Symmetry sectors of the t–J model on a trigonal bipyramid

The bonds ⟨ij⟩ are 1–2, 1–3, 1–4, 1–5, 2–3, 2–4, 2–5, 3–4, 3–5. N electrons, at most one to a site, hop with amplitude −t and interact by Σ J(Sᵢ·Sⱼ − nᵢnⱼ/4). Enclose the lowest eigenvalue E₀, and find its symmetry, for
  (a) N = 4; t = −1; J = 2
  (b) N = 4; t = 1; J = 1

Bounds are rounded outwards (lower ones down, upper ones up), and the distance from E₀ to the levels of any other sector is rounded down.

(a) Label an empty site 0, and order the creation operators by site, ↑ before ↓. A symmetry relabels them, and reordering gives a sign. Take Sᶻ = 0, which every multiplet has. Split the 30 states by their signs under the site swap (1 2)(4 5), the site swap (1 2) and ↑ ↔ ↓. In a sector, the amplitudes of a few configurations fix the rest, and each row below gives Hψ at one of them.

Sector (+ + +), on ↑↓↑↓0, ↑↓0↑↓, ↑0↓↑↓: [[−6, 1, −1], [2, −4, 2], [−1, 1, −3]]. Its characteristic polynomial is x³ + 13x² + 49x + 54 = (x + 2)(x² + 11x + 27). The lowest root is −11/2 − √13/2 ≈ −7.3028.

Sector (+ + −), on ↑↓↑↓0, ↑0↓↑↓: [[−4, 1], [1, −1]]. Each diagonal entry, less the sizes of the rest of its row, gives the start of a Gershgorin disc: −5, −2. So no level is below −5.

Sector (+ − +), on ↑↑↓↓0, ↑↑0↓↓, ↑↓↑↓0, ↑↓0↑↓, ↑0↑↓↓, ↑0↓↑↓: [[−4, −1, 4, 0, 0, 2], [−2, −4, 0, 4, 2, 0], [2, 0, −2, −1, 1, 1], [0, 2, −2, −2, 0, 2], [0, 1, 2, 0, −5, 4], [1, 0, 1, 1, 2, −3]]. Its polynomial is x⁶ + 20x⁵ + 126x⁴ + 185x³ − 590x² − 1038x + 1296 = (x − 1)(x + 8)(x² + 2x − 6)(x² + 11x + 27). The factor x² + 11x + 27 first vanishes at −11/2 − √13/2 ≈ −7.30 and x² + 2x − 6 first vanishes at −1 − √7 ≈ −3.65. The lowest root is −8.

Sector (+ − −), on ↑↑↓↓0, ↑↑0↓↓, ↑↓↑↓0, ↑0↑↓↓, ↑0↓↑↓: [[−4, −1, 0, 0, 2], [−2, −4, 0, 2, 0], [0, 0, −4, 1, −1], [0, 1, 2, −5, 0], [1, 0, −1, 0, −5]]. Its polynomial is x⁵ + 22x⁴ + 184x³ + 725x² + 1334x + 902 = (x² + 10x + 22)(x³ + 12x² + 42x + 41). At x = −6.6 − u, x³ + 12x² + 42x + 41 is −(u³ + 7.8u² + 14.28u + 0.976), which has no zero for u ≥ 0. The lowest root is −5 − √3 ≈ −6.7321.

Sector (− + +), on ↑↓↑↓0, ↑0↑↓↓, ↑0↓↑↓: [[−6, 1, −1], [2, −3, 4], [−1, 2, −1]]. Its polynomial is x³ + 10x² + 16x − 27 = (x − 1)(x² + 11x + 27). The lowest root is −11/2 − √13/2 ≈ −7.3028.

Sector (− + −), on ↑↓↑↓0, ↑↓0↑↓, ↑0↑↓↓, ↑0↓↑↓: [[−4, −1, 1, 1], [−2, −4, 0, 2], [2, 0, −3, 0], [1, 1, 0, −3]]. Its polynomial is x⁴ + 14x³ + 66x² + 125x + 82 = (x + 2)(x³ + 12x² + 42x + 41). At x = −6.6 − u, x³ + 12x² + 42x + 41 is −(u³ + 7.8u² + 14.28u + 0.976), and at x = −6.5 it has the other sign, 0.375. The factor x + 2 vanishes at −2. So the lowest root lies between −6.6 and −6.5.

Sector (− − +), on ↑↑↓↓0, ↑↓↑↓0, ↑0↓↑↓: [[−4, 4, −2], [2, −2, 1], [−1, 1, −5]]. Its polynomial is x³ + 11x² + 27x = x(x² + 11x + 27). The lowest root is −11/2 − √13/2 ≈ −7.3028.

Sector (− − −), on ↑↑↓↓0, ↑↓↑↓0, ↑↓0↑↓, ↑0↓↑↓: [[−4, 0, 0, −2], [0, −4, 1, −1], [0, 2, −2, 2], [−1, −1, 1, −3]]. Gershgorin's discs start at −6, −6, −6, −6. So no level is below −6.

So E₀ = −8, in sector (+ − +). Every level of the other sectors is at least 0.69 higher. Under ↑ ↔ ↓, total spin S has the sign (−1)^(N/2 − S). The spin is even.

(b) Split the 30 states by their signs under the site swap (1 2)(4 5), the site swap (1 2) and ↑ ↔ ↓.

Sector (+ + +), on ↑↓↑↓0, ↑↓0↑↓, ↑0↓↑↓: [[−3, −1, 1], [−2, −2, −2], [1, −1, −3]]. Its polynomial is x³ + 8x² + 16x = x(x + 4)². The lowest root is −4.

Sector (+ + −), on ↑↓↑↓0, ↑0↓↑↓: [[−2, −1], [−1, −2]]. Gershgorin's discs start at −3, −3. So no level is below −3.

Sector (+ − +), on ↑↑↓↓0, ↑↑0↓↓, ↑↓↑↓0, ↑↓0↑↓, ↑0↑↓↓, ↑0↓↑↓: [[−2, 1, 2, 0, 0, −2], [2, −2, 0, 2, −2, 0], [1, 0, −1, 1, −1, −1], [0, 1, 2, −1, 0, −2], [0, −1, −2, 0, −1, 2], [−1, 0, −1, −1, 1, 0]]. Its polynomial is x⁶ + 7x⁵ − 77x³ − 185x² − 168x − 54 = (x + 1)²(x² − 2x − 6)(x² + 7x + 9). The factor x² + 7x + 9 first vanishes at −7/2 − √13/2 ≈ −5.30 and x² − 2x − 6 first vanishes at 1 − √7 ≈ −1.65. The lowest root is −7/2 − √13/2 ≈ −5.3028.

Sector (+ − −), on ↑↑↓↓0, ↑↑0↓↓, ↑↓↑↓0, ↑0↑↓↓, ↑0↓↑↓: [[−2, 1, 0, 0, −2], [2, −2, 0, −2, 0], [0, 0, −2, −1, 1], [0, −1, −2, −1, 0], [−1, 0, 1, 0, −1]]. Its polynomial is x⁵ + 8x⁴ + 16x³ − 5x² − 22x + 10 = (x² + 2x − 2)(x³ + 6x² + 6x − 5). At x = −4.37 − u, x³ + 6x² + 6x − 5 is −(u³ + 7.11u² + 10.8507u + 0.0920…), and at x = −4.36 it is about 0.016. The factor x² + 2x − 2 first vanishes at −1 − √3 ≈ −2.73. So the lowest root lies between −4.37 and −4.36.

Sector (− + +), on ↑↓↑↓0, ↑0↑↓↓, ↑0↓↑↓: [[−3, −1, 1], [−2, −3, 2], [1, 1, −2]]. Its polynomial is x³ + 8x² + 16x + 9 = (x + 1)(x² + 7x + 9). The lowest root is −7/2 − √13/2 ≈ −5.3028.

Sector (− + −), on ↑↓↑↓0, ↑↓0↑↓, ↑0↑↓↓, ↑0↓↑↓: [[−2, 1, −1, −1], [2, −2, 0, −2], [−2, 0, −3, 0], [−1, −1, 0, −3]]. Its polynomial is x⁴ + 10x³ + 30x² + 19x − 20 = (x + 4)(x³ + 6x² + 6x − 5). At x = −4.37 − u, x³ + 6x² + 6x − 5 is −(u³ + 7.11u² + 10.8507u + 0.0920…), and at x = −4.36 it is about 0.016. The factor x + 4 vanishes at −4. So the lowest root lies between −4.37 and −4.36.

Sector (− − +), on ↑↑↓↓0, ↑↓↑↓0, ↑0↓↑↓: [[−2, 2, 2], [1, −1, −1], [1, −1, −1]]. Its polynomial is x³ + 4x² = x²(x + 4). The lowest root is −4.

Sector (− − −), on ↑↑↓↓0, ↑↓↑↓0, ↑↓0↑↓, ↑0↓↑↓: [[−2, 0, 0, 2], [0, −2, −1, 1], [0, −2, −1, −2], [1, 1, −1, 0]]. Gershgorin's discs start at −4, −4, −5, −3. So no level is below −5.

So E₀ = −7/2 − √13/2 ≈ −5.3028, in sectors (+ − +) and (− + +). Every level of the other sectors is at least 0.30 higher. A bound from the fully symmetric sector alone would have been false.